Torsional levels of 1,1,2-trichloro-1,2,2-trifluoroethane

Let φ be the F–C–C–Cl dihedral angle of 1,1,2-trichloro-1,2,2-trifluoroethane (SMILES FC(F)(Cl)C(F)(Cl)Cl). In cm⁻¹, on 2π-periodic functions,

H = −F d²/dφ² + V, F = 0.198, V = 1548 − 175 cos φ − 116 cos 2φ + 1527 cos 3φ − 13 cos 4φ + 16 cos 5φ.

V was fitted to MP2/def2-TZVP energies along a relaxed scan (rms error 30 cm⁻¹), and F to the inverse reduced moment of inertia; the rounded numbers define H. Let E₀ < E₁ < … be the levels whose states are even in φ. Bound the ground level E₀ and the spacings above it, and find what they prove about the shape of 1,1,2-trichloro-1,2,2-trifluoroethane. All claims are about this model, not about experiment.

Bounds, including derived ones, the tabulated min U and any figure marked "at least" or "at most", are rounded outwards (lower ones down, upper ones up). Percentages come from the printed numbers.

Between 0° and 180°, V peaks at 0° (2787.0) and 120° (3219.2). The well at 58° has V = 0.667 and V″ = 13303.5, so its harmonic quantum is √(2·0.198·13303.5) = 72.582 and its harmonic ground level 36.958. The well at 180° has V = 51.000 and V″ = 14640.0, so its harmonic quantum is √(2·0.198·14640.0) = 76.141 and its harmonic ground level 89.071.

For any S(φ), Barta's inequality with exp S gives E₀ ≥ min U, where U = V − 0.198(S″ + S′²). A cosine series S makes U a polynomial in cos φ, whose minimum is checked by Sturm's theorem.

S = 60 cos φ − 28 cos 2φ gives U ≈ 881.1 + 502.2 cos φ + 218.2 cos 2φ + 861.7 cos 3φ + 297.5 cos 4φ + 16.0 cos 5φ, with the minima 16.6 at 58° and 16.9 at 180°.

S = −3.495 cos φ + 4.7438 cos 2φ − 21.46 cos 3φ gives a U with the minima 36.608 at 56°, 36.604 at 62° and 36.775 at 166°.

S = 38.8464 cos φ − 21.8487 cos 2φ − 10.792 cos 3φ − 2.7078 cos 4φ gives a U with the minima 36.658 at 55°, 36.657 at 61° and 36.657 at 180°.

cosines in S | best min U found | distance to the upper bound 36.848839, relative to the zero-point energy 36.2 | time
1 | 0.6 | 100% | 60 ms
2 | 16.6 | 56% | 90 ms
3 | 36.60 | 0.69% | 200 ms
4 | 36.65 | 0.55% | 200 ms
6 | 36.8454 | 0.0095% | 300 ms
8 | 36.84845 | 0.0011% | 0.95 s

Excited levels need another argument. Keep cos mφ for m ≤ M. Within the omitted waves H ≥ 0.198m², and only the first 5 of them couple back, so a finite matrix bounds every level from below. That floor passes E₁ only from m ≈ √(88.95/0.198) = 21.2. The upper ends are Ritz values, and the results after this table use M = 80.

M | E₀ | E₁ | time
16 | [−346, 58] | [−328, 115] | 20 ms
32 | [−191, 38] | [−169, 90] | 30 ms
48 | [36.836, 36.850] | [63, 89] | 50 ms
64 | [36.848838, 36.848839] | [88.952898, 88.952900] | 90 ms
80 | [36.848838, 36.848839] | [88.952899, 88.952900] | 100 ms

In this table Barta's bound with 4 cosines is passed at M = 48. The lowest harmonic level, 36.958, is too high by at least 0.10.

With E₁ in [88.952899, 88.952900], the spacing E₁ − E₀ is 52.104 to 52.105. The same truncation works in the other sector, where the bounds are subtracted before rounding. Among sin mφ, the lowest level is at most 2×10⁻⁸ above E₀. E₀ is about 2750.2 below the lowest peak, at 0°.

Which levels belong to the well at 180°? A Ritz vector's residual, over the certified distance to the neighbouring levels, bounds the error in any probability (Davis–Kahan), here by 3×10⁻⁶. The weights from 120° to 180°, with its symmetric images, are:

level | energy | weight
E₀ | [36.848838, 36.848839] | ≤ 0.001
E₁ | [88.952899, 88.952900] | ≥ 0.999

So E₁ is the first of these levels to lie mostly in that range, and it is below the well's rim, 3219.2. That conformer of 1,1,2-trichloro-1,2,2-trifluoroethane is 52.104 to 52.105 cm⁻¹ above the ground level. Against the well at 58°, the minima alone would say 50.33, and the harmonic levels 52.11.

Gaps and ratios use the printed bounds unless stated. Intermediate decimals and uncertified values are each rounded from full precision, but the harmonic levels and the differences between wells use the printed ones.